Exactly solvable pieces for the spin-3/2 Heisenberg model on the triangle-decorated tungsten carbide net, J = (3/4, 1)

Spins 3/2 sit on the infinite tungsten carbide net with an extra site joined to both ends of every bond. Its 3D cell has eight sites (A1, A2, B1 to B6), and A2(−1,0,0) is A2 shifted by (−1,0,0) cells. Each cell's 18 bonds form two symmetry classes:
class 1, J₁ = 3/4: A1–A2, A1–A2(−1,0,0), A1–A2(0,1,0), A1–A2(0,0,1), A1–A2(−1,0,1), A1–A2(0,1,1) (original bonds, making a connected net)
class 2, J₂ = 1: A1–B1, A1–B2, A1–B3, A1–B4, A1–B5(0,1,1), A1–B6(−1,0,0), A2–B1, A2–B2(0,0,−1), A2–B3(1,0,−1), A2–B4(0,−1,0), A2–B5, A2–B6 (making a connected net)
H = Σ J Sᵢ·Sⱼ counts each bond once, with ħ = 1. Bound the ground-state energy per site, e.

Decimal bounds are rounded outwards (lower ones down, upper ones up). Gaps and percentages come from the printed numbers.

Let cₖ be the mean of ⟨S·S⟩ over class k. The classes have 3/4 and 3/2 bonds per site, so e = (9/16)c₁ + (3/2)c₂. An operator inequality on a small piece, averaged over its symmetry copies, constrains c₁ and c₂ in any state. Minimizing e under such constraints gives a lower bound. A piece's sites are numbered as listed, and a sum of spins shares its letter with its quantum number.

Single bonds allow −15/4 ≤ c₁, c₂ ≤ 9/4, so e ≥ −495/64, with the optimum c = (−15/4, −15/4).

Stars.
(a) On the six-arm star {A1, B1, B2, B3, B4, B6(−1,0,0), B5(0,1,1)}, K = S₂+…+S₇ and T = S₁+K give S₁·K = (1/2)T(T+1) − (1/2)K(K+1) − 15/8, with minimum −15 at (K, T) = (9, 15/2) (next −27/2 at (8, 13/2), then −12 at (7, 11/2)). Its six bonds of class 2 give 6c₂ ≥ −15, which the last optimum's −45/2 violates.
(b) On the twelve-arm star {A1, A2, B1, B2, B3, B4, A2(−1,0,0), A2(0,1,0), A2(0,0,1), B6(−1,0,0), A2(−1,0,1), A2(0,1,1), B5(0,1,1)}, K = S₂+…+S₁₃ and T = S₁+K give S₁·K = (1/2)T(T+1) − (1/2)K(K+1) − 15/8, with minimum −57/2 at (K, T) = (18, 33/2) (next −27 at (17, 31/2), then −51/2 at (16, 29/2)). Its six class-1 and six class-2 bonds give 6c₁ + 6c₂ ≥ −57/2, which the last optimum's −45 violates.
By (a) and (b), e = (5/32)(6c₂) + (3/32)(6c₁ + 6c₂) ≥ −75/32 − 171/64 = −321/64, now at c = (−9/4, −5/2).

Simplices.
(c) On the triangle {A1, A2, B1}, T = S₁+S₂+S₃ gives S₁·S₂ + S₁·S₃ + S₂·S₃ = (1/2)T(T+1) − 45/8, with minimum −21/4 at T = 1/2 (next −15/4 at 3/2, then −5/4 at 5/2). Its bonds 1–2 (class 1) and 1–3, 2–3 (class 2) give c₁ + 2c₂ ≥ −21/4, which the last optimum's −29/4 violates.
By (a) and (c), e = (1/16)(6c₂) + (9/16)(c₁ + 2c₂) ≥ −15/16 − 189/64 = −249/64, now at c = (−1/4, −5/2).

Complete multipartite pieces gain nothing, as c = (−1/4, −5/2) still satisfies the one inequality kept for these pieces: 6c₁ ≥ −33/2, from equal weights on the complete bipartite graph of 2 + 3 sites {A1, A1(0,0,1), A2(0,0,1), A2(−1,0,1), A2(0,1,1)}.

Pieces with weighted inner bonds.
(d) On the triangle {B1, A1, A2}, K = S₂+S₃ and T = S₁+K give 2S₁·K + S₂·S₃ = T(T+1) − (1/2)K(K+1) − 15/2, with minimum −39/4 at (K, T) = (2, 1/2) and (3, 3/2) (next −31/4 at (1, 1/2), then −27/4 at (2, 3/2)). Its bonds 2–3 (class 1) and 1–2, 1–3 (class 2), counted with their weights, give c₁ + 4c₂ ≥ −39/4, which the last optimum's −41/4 violates.
(e) On the bow tie {A1, A2, B1, B2, A2(0,0,1)}, K = S₂+S₃, L = S₄+S₅, M = K+L and T = S₁+M give 4S₁·M + 3S₄·S₅ + 3S₂·S₃ = 2T(T+1) − 2M(M+1) + (3/2)L(L+1) + (3/2)K(K+1) − 30, with minimum −69/2 at (K, L, M, T) = (1, 1, 2, 1/2), (1, 2, 3, 3/2) and (2, 2, 4, 5/2) (next −63/2), up to swapping like groups of sites. Its bonds 1–2, 1–5 (class 1) and 1–3, 1–4, 2–3, 4–5 (class 2), counted with their weights, give 8c₁ + 14c₂ ≥ −69/2, which the last optimum's −37 violates.
By (d) and (e), e = (11/48)(c₁ + 4c₂) + (1/24)(8c₁ + 14c₂) ≥ −143/64 − 23/16 = −235/64, now at c = (−1/12, −29/12).

Trial states give upper bounds.
Point the spins in a plane, with A1 at 0°, A2 at 90°, B1 at 225°, B2 at 225°, B3 at 225°, B4 at 225°, B5 at 225°, B6 at 225° in every cell. Then c₁ = (9/4)cos 90° and c₂ = (9/4)cos 135°, so e ≤ −2.3864.
Put B1, B2, B3, B4, B5 and B6 down and A1 and A2 up in every cell. Then 0 of 6 and 12 of 12 bonds are antiparallel, so c = (9/4, −9/4) and e ≤ −135/64 < −2.1093.
On each antiparallel bond, with i up and j down, now apply exp(−2iθ SˣᵢSʸⱼ), and write s = sin θ, u = cos θ. These gates commute, and a partner of spin S shortens a site's mean spin by u^(2S). Summing 2S over a site's partners gives m = 18 (A1, A2) and 6 (B1, B2, B3, B4, B5, B6). With g = uᵐ⁻¹, a gated bond's ⟨S·S⟩ is multiplied by gᵢgⱼ + s(gᵢ + gⱼ), and any other's by u^(2S) for each partner that its ends don't share:
  c₁ = (9/4)u³⁰
  c₂ = −(9/4)u²² − (9/4)su⁵ − (9/4)su¹⁷
At s = 0.15, c ≈ (1.5993, −2.3487) and e ≤ −2.6234.
Or isolate the three-arm stars {A1, B1, B2, B3} and {A2, B5, B6, B4(0,−1,0)}, repeated in every cell. Rotation-averaged ground states make all other bonds vanish. On {A1, B1, B2, B3}, K = S₂+S₃+S₄ and T = S₁+K give S₁·K = (1/2)T(T+1) − (1/2)K(K+1) − 15/8, with minimum −33/4 at (K, T) = (9/2, 3). So e ≤ (−2 × 33/4)/8 = −33/16 = −2.0625.

Each row keeps the pieces above it, except in the last column. Gaps run from the exact fractions above to the −2.6234 of the gated state, relative to its magnitude.
pieces added | inequalities kept for these pieces (the strongest for each left side) | e ≥ | gap | e ≥ from these and single bonds
single bonds | 4 | −7.7344 | 195% | −7.7344
stars | 7 | −5.0157 | 91% | −5.0157
simplices | 1 | −3.8907 | 48% | −4.3594
complete multipartite pieces | 1 | −3.8907 | 48% | −7.1719
pieces with weighted inner bonds | 34 | −3.6719 | 40% | −3.6719
The last column also rests on:
  for simplices, e = (3/8)c₂ + (9/16)(c₁ + 2c₂) ≥ −45/32 − 189/64 = −279/64
  for complete multipartite pieces, e = (3/2)c₂ + (3/32)(6c₁) ≥ −45/8 − 99/64 = −459/64
Of the inequalities kept in all rows together, 37 aren't printed above, as no bound in the table needs them.

So −3.6719 ≤ e ≤ −2.6234. The gated state leaves slack 1.9545 in (d) and 14.4126 in (e). Multiplied by 11/48 and 1/24, that is 43% and 57% of the gap of 1.0485. With e ≤ −2.6234, single bonds and the lettered inequalities force −3.642 ≤ c₁ ≤ 2.003; −2.500 ≤ c₂ ≤ −0.383.

Varying J₁ alone also uses:
  6c₁ ≥ −15, from equal weights on the six-arm star {A1, A2, A2(−1,0,0), A2(0,1,0), A2(0,0,1), A2(−1,0,1), A2(0,1,1)}
The bound is then a broken line:
J₁ | optimal c | e ≥
0 to 1/2 | (1/4, −5/2) | −15/4 + (3/16)J₁
1/2 to 8/7 | (−1/12, −29/12) | −29/8 − (1/16)J₁
8/7 to 2 | (−5/2, −29/28) | −87/56 − (15/8)J₁